A copper complex with 19 nuclei, in a field

An electron spin 1/2 has H = 90 Sᶻ + Σ A S·I (model values, MHz) with 1 × ⁶³Cu (I = 3/2, A = 12), 8 × ¹H (I = 1/2, A = 10), 4 × ¹H (I = 1/2, A = 8), 1 × ¹H (I = 1/2, A = 5), 1 × ¹⁴N (I = 1, A = 1) and 4 × ¹⁴N (I = 1, A = −3). Bound the lowest energy E at M = Sᶻ + Σ Iᶻ = −11/2, 1/2 and 19/2.

Bounds are rounded outwards (lower ones down, upper ones up), and the pieces' minima and the coefficients in Hψ/ψ are rounded down. Gains and percentages come from the printed bounds.

A star of bonds has no sign problem, so by Perron–Frobenius each group's total spin K is maximal in the lowest state, K = (3/2, 4, 2, 1/2, 1, 4). Give each a piece A S·K + βSᶻ − μm, with m = Sᶻ + Kᶻ. These sum to H − μM if Σβ = 90 + 5μ, and then E ≥ μM + the sum of their minima. Their lower Breit–Rabi levels are −A/4 − μm − ½√(A²(K+½)² + 2Aβm + β²), or AK/2 ± β/2 − μm in the stretched states m = ±(K+½). With μ = 0, β = (31, 24, 23, 10, 2, 0) gives E ≥ −26.880 − 35.215 − 21.242 − 6.841 − 1.687 − 6.000 = −97.865 at every M.

Barta's bound is E ≥ min Hψ/ψ for any ψ > 0, with the off-diagonal elements made negative. View a group as 2K qubits with n up, and take ψ = Π zⁿ. To the diagonal energy, flip-flops add −Σ|A|z(2K − n)/2 with the electron up, and −Σ|A|n/(2z) with it down.

M = −11/2. The basis state Sᶻ = −1/2, Kᶻ = (3/2, 1, −2, −1/2, −1, −4) gives E ≤ −(90 + 12×3/2 + 10×1 − 8×2 − 5×1/2 − 1×1 + 3×4)/2 = −55.25. With μ = −3.86 the minima are:
  A = 12, β = 19.1, at m = 0: −3 − ½√(24² + 19.1²) ≥ −18.337
  A = 10, β = 41.7, at m = −1/2: −2.5 − 1.93 − ½√(45² − 417 + 41.7²) ≥ −33.357
  A = 8, β = 21.9, at m = −1/2: −2 − 1.93 − ½√(20² − 175.2 + 21.9²) ≥ −17.201
  A = 5, β = 3.2, at m = 0: −1.25 − ½√(5² + 3.2²) ≥ −4.219
  A = 1, β = −2.7, at m = −3/2 (stretched): 0.5 + 1.35 − 5.79 ≥ −3.940
  A = −3, β = −12.5, at m = −9/2 (stretched): −6 + 6.25 − 17.37 ≥ −17.120
So E ≥ −18.337 − 33.357 − 17.201 − 4.219 − 3.940 − 17.120 + 21.23 = −72.944. With z = (1.6, 1.2, 0.76, 0.37, 0.057, 0.14), Hψ/ψ is at least:
  electron up, Σn = 7: −79.372 + 15.6n₁ + 11n₂ + 7.04n₃ + 3.425n₄ + 0.528n₅ − 1.29n₆, least at (0, 0, 0, 0, 0, 7): −88.402
  electron down, Σn = 8: −12.25 − 9.75n₁ − 9.167n₂ − 9.264n₃ − 9.257n₄ − 9.272n₅ − 9.215n₆, least at (3, 0, 3, 0, 2, 0): −87.836
So E ≥ −88.402 by Barta. Diagonalizing 847 states certifies [−66.6677, −66.6676], with ⟨Kᶻ⟩ ≈ (0.44, 0.30, −0.54, −0.39, −1.00, −3.93).

M = 1/2. The basis state Sᶻ = −1/2, Kᶻ = (3/2, 4, 1, −1/2, −1, −4) gives E ≤ −(90 + 12×3/2 + 10×4 + 8×1 − 5×1/2 − 1×1 + 3×4)/2 = −82.25. With μ = −2.6 the minima are:
  A = 12, β = 21, at m = 1: −3 + 2.6 − ½√(24² + 504 + 21²) ≥ −19.900
  A = 10, β = 35.7, at m = 3/2: −2.5 + 3.9 − ½√(45² + 1071 + 35.7²) ≥ −31.655
  A = 8, β = 23.8, at m = 3/2: −2 + 3.9 − ½√(20² + 571.2 + 23.8²) ≥ −17.707
  A = 5, β = 8, at m = 0: −1.25 − ½√(5² + 8²) ≥ −5.967
  A = 1, β = −1.3, at m = −3/2 (stretched): 0.5 + 0.65 − 3.9 ≥ −2.750
  A = −3, β = −10.2, at m = −9/2 (stretched): −6 + 5.1 − 11.7 ≥ −12.600
So E ≥ −19.900 − 31.655 − 17.707 − 5.967 − 2.750 − 12.600 − 1.3 = −91.879. With z = (1.9, 1.9, 2.3, 1, 1, 1), Hψ/ψ is at least:
  electron up, Σn = 13: −150.25 + 17.4n₁ + 14.5n₂ + 13.2n₃ + 5n₄ + n₅, least at (0, 0, 2, 1, 2, 8): −116.85
  electron down, Σn = 14: −12.25 − 9.158n₁ − 7.632n₂ − 5.74n₃ − 5n₄ − n₅, least at (3, 8, 3, 0, 0, 0): −118
So E ≥ −118 by Barta. Diagonalizing 1746 states certifies [−85.9679, −85.9678], with ⟨Kᶻ⟩ ≈ (1.34, 3.42, 1.46, −0.28, −1.00, −3.97).

M = 19/2. The basis state Sᶻ = −1/2, Kᶻ = (3/2, 4, 2, 1/2, 1, 1) gives E ≤ −(90 + 12×3/2 + 10×4 + 8×2 + 5×1/2 + 1×1 − 3×1)/2 = −82.25. With μ = 1.5 the minima are:
  A = 12, β = 26, at m = 1: −3 − 1.5 − ½√(24² + 624 + 26²) ≥ −26.157
  A = 10, β = 16, at m = 7/2: −2.5 − 5.25 − ½√(45² + 1120 + 16²) ≥ −36.910
  A = 8, β = 17, at m = 3/2: −2 − 2.25 − ½√(20² + 408 + 17²) ≥ −20.811
  A = 5, β = 9, at m = 0: −1.25 − ½√(5² + 9²) ≥ −6.398
  A = 1, β = 2, at m = 1/2: −0.25 − 0.75 − ½√(1.5² + 2 + 2²) ≥ −2.437
  A = −3, β = 27.5, at m = 3/2: 0.75 − 2.25 − ½√(13.5² − 247.5 + 27.5²) ≥ −14.644
So E ≥ −26.157 − 36.910 − 20.811 − 6.398 − 2.437 − 14.644 + 14.25 = −93.107. With z = (6.1, 7.5, 9.6, 16, 84, 29), Hψ/ψ is at least:
  electron up, Σn = 22: −1023.15 + 42.6n₁ + 42.5n₂ + 42.4n₃ + 42.5n₄ + 42.5n₅ + 42n₆, least at (0, 8, 4, 1, 1, 8): −92.55
  electron down, Σn = 23: −12.25 − 6.984n₁ − 5.667n₂ − 4.417n₃ − 2.657n₄ − 0.506n₅ + 1.448n₆, least at (3, 8, 4, 1, 2, 5): −92.635
So E ≥ −92.635 by Barta. Diagonalizing 147 states certifies [−84.9878, −84.9877], with ⟨Kᶻ⟩ ≈ (1.49, 3.97, 1.99, 0.50, 1.00, 1.03).

Each bound's distance from the upper end of E's enclosure, relative to that end's gain below the basis state. The last two bounds optimize a log ψ that is quadratic in the n's:
M | gain | pieces | Barta | quadratic, lower | quadratic, upper
−11/2 | 11.4176 | 55% | 190% | −66.80 (1.2%) | −66.6670 (<0.01%)
1/2 | 3.7178 | 159% | 862% | −86.63 (18%) | −85.9606 (0.19%)
19/2 | 2.7377 | 297% | 279% | −85.59 (22%) | −84.9852 (0.091%)